Weighted clusters for the transverse-field Ising ferromagnet on a modulated body-centred cubic lattice, J = (−1, −0.3, −0.2, −0.2), h = 2

Spins 1/2 with Pauli matrices X, Y, Z sit on an infinite body-centred cubic lattice with a periodic pattern of couplings. Its 3D cell has four sites (A, B1, B2, C), and B1(0,−1,0) is B1 shifted by (0,−1,0) cells. Each cell's 16 bonds form four symmetry classes:
class 1, J₁ = −1: A–B1, A–B1(0,−1,0), A–B2, A–B2(0,0,1) (making sheets)
class 2, J₂ = −0.3: B1–C, B1–C(0,0,1), B2–C, B2–C(0,−1,0) (making sheets)
class 3, J₃ = −0.2: B1–C(1,0,0), B1–C(1,0,1), B2–C(−1,0,0), B2–C(−1,−1,0) (making sheets)
class 4, J₄ = −0.2: A–B1(−1,0,0), A–B1(−1,−1,0), A–B2(1,0,0), A–B2(1,0,1) (making sheets)
H = Σ J ZᵢZⱼ − h Σ Xᵢ counts each bond once, with h = 2. Bound the ground-state energy per site, e.

Bounds are rounded outwards (lower ones down, upper ones up), and a tiny safety margin can shift even round values. Gaps and percentages come from the printed numbers.

Let z₁, z₂, z₃, z₄ be the means of ⟨ZZ⟩ over each class and x(A), x(B), x(C) those of ⟨X⟩ over each letter's sites. Then e = −z₁ − 0.3 z₂ − 0.2 z₃ − 0.2 z₄ − 0.5 x(A) − x(B) − 0.5 x(C). A site's X term anticommutes with its half of its bonds, of norm 2.4 at an A site, 1.7 at a B site and 1 at a C site. Their squares add, so e ≥ −(1/4)√(2² + 2.4²) − (1/2)√(2² + 1.7²) − (1/4)√(2² + 1²) ≥ −2.6525.

Any state bounds e from above. These repeat a unit along the given cell vectors, perhaps with commuting or disjoint gates on top, so that interval arithmetic can evaluate them on the infinite lattice.
optimized unit | repeated by | e ≤
four unentangled spins | (1,0,0) (0,1,0) (0,0,1) | −2.3229
four spins with 16 commuting gates exp(−iθSᶻSᶻ), one a bond, in local axes | (1,0,0) (0,1,0) (0,0,1) | −2.3318
one 16-site cluster | (1,0,1) (1,0,−1) (0,2,0) | −2.3289
one 16-site cluster joined by three 4-site gates | (2,0,0) (1,−1,1) (1,−1,−1) | −2.3312

For Anderson's cluster bound, spread one cell's total couplings, −4 for z₁, −1.2 for z₂, −0.8 for z₃, −0.8 for z₄, −2 for x(A), −4 for x(B) and −2 for x(C), over the matching terms in a cluster, to make an operator W. Averaged over its symmetry copies, ⟨W⟩ = 4e in the ground state, so e ≥ λ/4 for its lowest eigenvalue λ. The weights can be tuned, and other terms added with weights that cancel over equivalent places, since neither changes that average. These are five of 38 clusters tried with tuned weights, each the best trade-off of bound and simplicity in its size range, except IV, picked as a weaker contrast:
I, a class-2 bond with four of its 14 neighbours: B1, C, A, A(0,1,0), B2(1,0,0), B2(1,1,0)
II, a square with four of its 22 neighbours: A, B1, C, B2, B1(−1,0,0), B2(1,0,0), A(0,1,0), A(0,0,−1)
III, a square with six of its 22 neighbours: A, B1, C, B2, B1(−1,0,0), B2(1,0,0), A(0,1,0), A(0,0,−1), A(1,0,0), A(−1,0,0)
IV, a square with six of its 22 neighbours and one further site: B1, C, B1(0,0,−1), C(1,0,0), B1(−1,0,0), B1(−1,0,−1), C(−1,0,0), A, A(0,1,0), A(0,0,−1), A(0,1,−1)
V, C with its eight neighbours and four further sites: C, B1(−1,0,0), B2(1,0,0), B1(−1,0,−1), B2(1,1,0), B1, B2, B1(0,0,−1), B2(0,1,0), A, A(0,1,0), A(0,0,−1), A(0,1,−1)

The table has certified lower bounds on e, with the number of free weights in brackets. The gap is from a row's best bound to the best trial state's energy, relative to that energy's magnitude, 2.3318.
cluster | sites | bonds by class | equal weights | tuned weights | added pair terms | added three-site terms | gap | seconds
I | 6 | 2+1+2+2 | −2.5369 | −2.3933 (1) | none free | none free | 2.6% | 0.1
II | 8 | 4+2+2+4 | −2.4427 | −2.3646 (4) | −2.3630 (11) | −2.3630 (38) | 1.3% | 0.4
III | 10 | 6+2+2+6 | −2.3848 | −2.3546 (7) | −2.3521 (21) | −2.3518 (69) | 0.86% | 4
IV | 11 | 4+4+4+4 | −2.4418 | −2.3719 (5) | −2.3561 (21) | −2.3559 (71) | 1.0% | 6
V | 13 | 8+4+4+8 | −2.4094 | −2.3473 (1) | −2.3450 (4) | not run | 0.57% | 6
On V, tuned weights close 80% of the gap from −2.4094 and added pair terms 3.0%.

Number the sites of III from 1 to 10. Each row's terms share its weight evenly.
for | terms | equal weight | mean in a ground state of that W | tuned weight
z₁ | 1–2, 1–4 | −4/3 | 0.735 | −2.4
z₁ | 2–7, 4–8 | −4/3 | 0.672 | −1.4
z₁ | 5–10, 6–9 | −4/3 | 0.567 | −0.2
z₂ | 2–3, 3–4 | −1.2 | 0.476 | −1.2
z₃ | 3–5, 3–6 | −0.8 | 0.377 | −0.8
z₄ | 1–5, 1–6 | −4/15 | 0.530 | −0.4
z₄ | 2–9, 4–10 | −4/15 | 0.518 | −0.5
z₄ | 5–7, 6–8 | −4/15 | 0.467 | 0.1
x(A) | 1 | −0.4 | 0.439 | −1.2
x(A) | 7, 8 | −0.8 | 0.644 | −0.5
x(A) | 9, 10 | −0.8 | 0.724 | −0.3
x(B) | 2, 4 | −2 | 0.596 | −3.3
x(B) | 5, 6 | −2 | 0.763 | −0.7
x(C) | 3 | −2 | 0.822 | −2
Equal weights let z₁ be 0.567 on 5–10 but 0.735 on the equivalent 1–2. Tuning gives these two terms the weights −0.10 and −1.2, and both means become 0.648 in a mixture of the tuned W's lowest states. With these rounded weights, interval Cholesky factorization proves W ≥ −9.4216, so e ≥ −2.3554. The table's −2.3546 comes from a separate certificate, with the weights tuned to seven decimals.

That optimum still tells apart operators that the lattice makes equivalent. Added terms equalize the set below, the best of up to four tried, using two of the 14 further free weights.
added terms | mean beforehand | weight
Y₁Y₂, Y₁Y₄ | −0.147 | −0.29
Y₂Y₇, Y₄Y₈ | −0.139 | 0.14
Y₆Y₉, Y₅Y₁₀ | −0.120 | 0.15
The 14 earlier weights are now −3.07, −1.11, 0.18, −1.2, −0.8, −0.33, −0.5, 0.03, −1.5, −0.39, −0.11, −3.62, −0.38, −2. With this rounding, W ≥ −9.4155, so e ≥ −2.3539, a gain of 0.0015. The table's −2.3521 comes from a separate certificate, with all 21 free weights tuned to seven decimals.

The best lower bound is the table's entry for V with added pair terms, whose certificate isn't printed. So −2.3450 ≤ e ≤ −2.3318, which is 0.0089 to 0.0221 below the unentangled state's −2.3229. Quantum Monte Carlo on 1152 sites at temperature 1/10 gives an uncertified −2.3329 ± 0.0006.
uncertified mean | optimum of cluster V | best trial state | difference × coefficient in e
z₁ | 0.6645 | 0.7053 | −0.0408
z₂ | 0.4637 | 0.5003 | −0.0110
z₃ | 0.4658 | 0.4959 | −0.0060
z₄ | 0.6464 | 0.6925 | −0.0092
x(A) | 0.5423 | 0.4832 | 0.0296
x(B) | 0.6467 | 0.6042 | 0.0425
x(C) | 0.8022 | 0.7860 | 0.0081
The last column adds up to 0.0132, which is cluster V's gap.

Retuning cluster III, without added terms, at other values of h gives these bounds, beside some of its uncertified means:
h | e ≥ | x(A) | x(B) | x(C)
0.5 | −1.7406 | 0.11 | 0.15 | 0.25
1 | −1.8619 | 0.22 | 0.30 | 0.47
1.5 | −2.0646 | 0.36 | 0.47 | 0.66
2.5 | −2.7369 | 0.80 | 0.83 | 0.91
3 | −3.1779 | 0.90 | 0.91 | 0.95
4 | −4.1220 | 0.96 | 0.96 | 0.98
Used as a trial state at another h, the original ground state has energy e + (−0.25 x(A) − 0.5 x(B) − 0.25 x(C))(h − 2), which can't be below that row's bound. Since e ≤ −2.3318, h = 2.5 gives 0.25 x(A) + 0.5 x(B) + 0.25 x(C) ≤ (−2.7369 + 2.3318)/(−0.5) ≤ 0.811 and h = 1.5 gives 0.25 x(A) + 0.5 x(B) + 0.25 x(C) ≥ (−2.0646 + 2.3318)/0.5 ≥ 0.534.